Two-mode Rabi model: lowest level of a sector

A doublet (σz = ±1, σ₊ = σ₋† = |↑⟩⟨↓|) couples to untruncated oscillators a and b. In units of a's quantum,
H = a†a + b†b + 0.5σz + 0.25(ab + a†b†)(σ₊ + σ₋).
Enclose the lowest energy E among the states that H connects to |0,0,↓⟩ (no quanta in a, none in b).

Bounds are rounded outwards (lower ones down, upper ones up). Gaps, misses and percentage errors come from the printed numbers.

abσ₊ annihilates |0,0,↓⟩, and a†b†σ₊ and a†b†σ₋ alternately generate |0,0,↓⟩, |1,1,↑⟩, |2,2,↓⟩, |3,3,↑⟩, |4,4,↓⟩, …. In this chain d(n) = ⟨n|H|n⟩ and β(n) = ⟨n−1|H|n⟩², counting sites from 0.
|2j,2j,↓⟩: d(2j) = 2j + 2j − 0.5 = 4j − 0.5, β(2j) = 0.0625(2j)².
|2j+1,2j+1,↑⟩: d(2j+1) = (2j+1) + (2j+1) + 0.5 = 4j + 2.5, β(2j+1) = 0.0625(2j+1)².
Thus d = −0.5, 2.5, 3.5, 6.5, 7.5, 10.5, 11.5, 14.5, … and β = 0, 0.0625, 0.25, 0.5625, 1, 1.5625, 2.25, 3.0625, ….

For any weight q > 0, a link can lower the energy by at most qψ(n)² + (β/q)ψ(n−1)², by a completed square. So H ≥ diag R, with R(n) = d(n) − q(n) − β(n+1)/q(n+1) and q(0) = 0. The weights q(2j) = 1.25(2j) and q(2j+1) = 1.25(2j+1) give
R(2j) = 4j − 0.5 − 1.25(2j) − 0.05(2j+1) = 1.4j − 0.55,
R(2j+1) = 4j + 2.5 − 1.25(2j+1) − 0.05(2j+2) = 1.4j + 1.15.
So R = −0.55, 1.15, 0.85, 2.55, 2.25, … and E ≥ R(0) = −0.55.

Now keep sites 0 to 3 exact. Beyond site 3, R(n) ≥ R(4) = 2.25 ≥ x = −0.5213, so there the pivots of H − x, eliminated inwards by p(n) = d(n) − x − β(n+1)/p(n+1), are at least q(n). From q(4) = 5, rounding down:
p(3): 7.0213 − 1/5 → 6.8213
p(2): 4.0213 − 0.5625/6.8213 → 3.9388
p(1): 3.0213 − 0.25/3.9388 → 2.9578
p(0): 0.0213 − 0.0625/2.9578 → 0.0001
All are positive, so E ≥ −0.5213. The state ψ = (100, −8, 1) has Σψ² = 10065 and Σdψ² = −5000 + 160 + 3.5 = −4836.5, and the links subtract 2(800√0.0625 + 8√0.25) ≥ 408, so ⟨H⟩ ≤ (−4836.5 − 408)/10065 ≤ −0.521.

The coupling lowers the level by S = d(0) − E ≈ 0.0211. Each row is a separate certificate, whose pivots keep more digits than the worked ones.
last site kept | lower (pivots) | upper (chain cut there) | gap/S | time
1 | −0.52140 | −0.52069 | 0.034 | 3 ms
2 | −0.521140 | −0.521122 | 8.5e-4 | 3 ms
3 | −0.52113159 | −0.52113131 | 1.3e-5 | 4 ms
4 | −0.5211314847 | −0.5211314791 | 2.7e-7 | 4 ms

The bound −0.55 misses by 137% of S, of which 42% is ⟨R⟩ − R(0) and 58% the dropped squares. Uncertified, ⟨a†a⟩ ≈ 0.00733, ⟨b†b⟩ ≈ 0.00733 and ⟨σz⟩ ≈ −0.986.

Second-order perturbation theory about site 0 gives −0.5 − 0.0625/3 ≈ −0.5208333, which is too high by 1.4% of S. Fourth order adds (0.0625/3²)(0.0625/3 − 0.25/4) ≈ −0.0002894, and the sum, −0.5211227, is too high by 0.042% of S. Without the odd links (rotating-wave approximation) the lowest level is the unpaired |0,0,↓⟩, at −0.5, which is too high by 100% of S.

With the couplings scaled by λ, new round weights, and the miss and S taken from each row's upper bound:
λ | bound from the least R | E | its miss/S
0.25 | −0.50313 | [−0.50131, −0.50130] | 141%
0.5 | −0.51250 | [−0.50523, −0.50522] | 139%
1.5 | −0.5938 | [−0.5485, −0.5484] | 94%
2 | −0.7000 | [−0.5887, −0.5886] | 126%
3 | −0.875 | [−0.721, −0.720] | 70%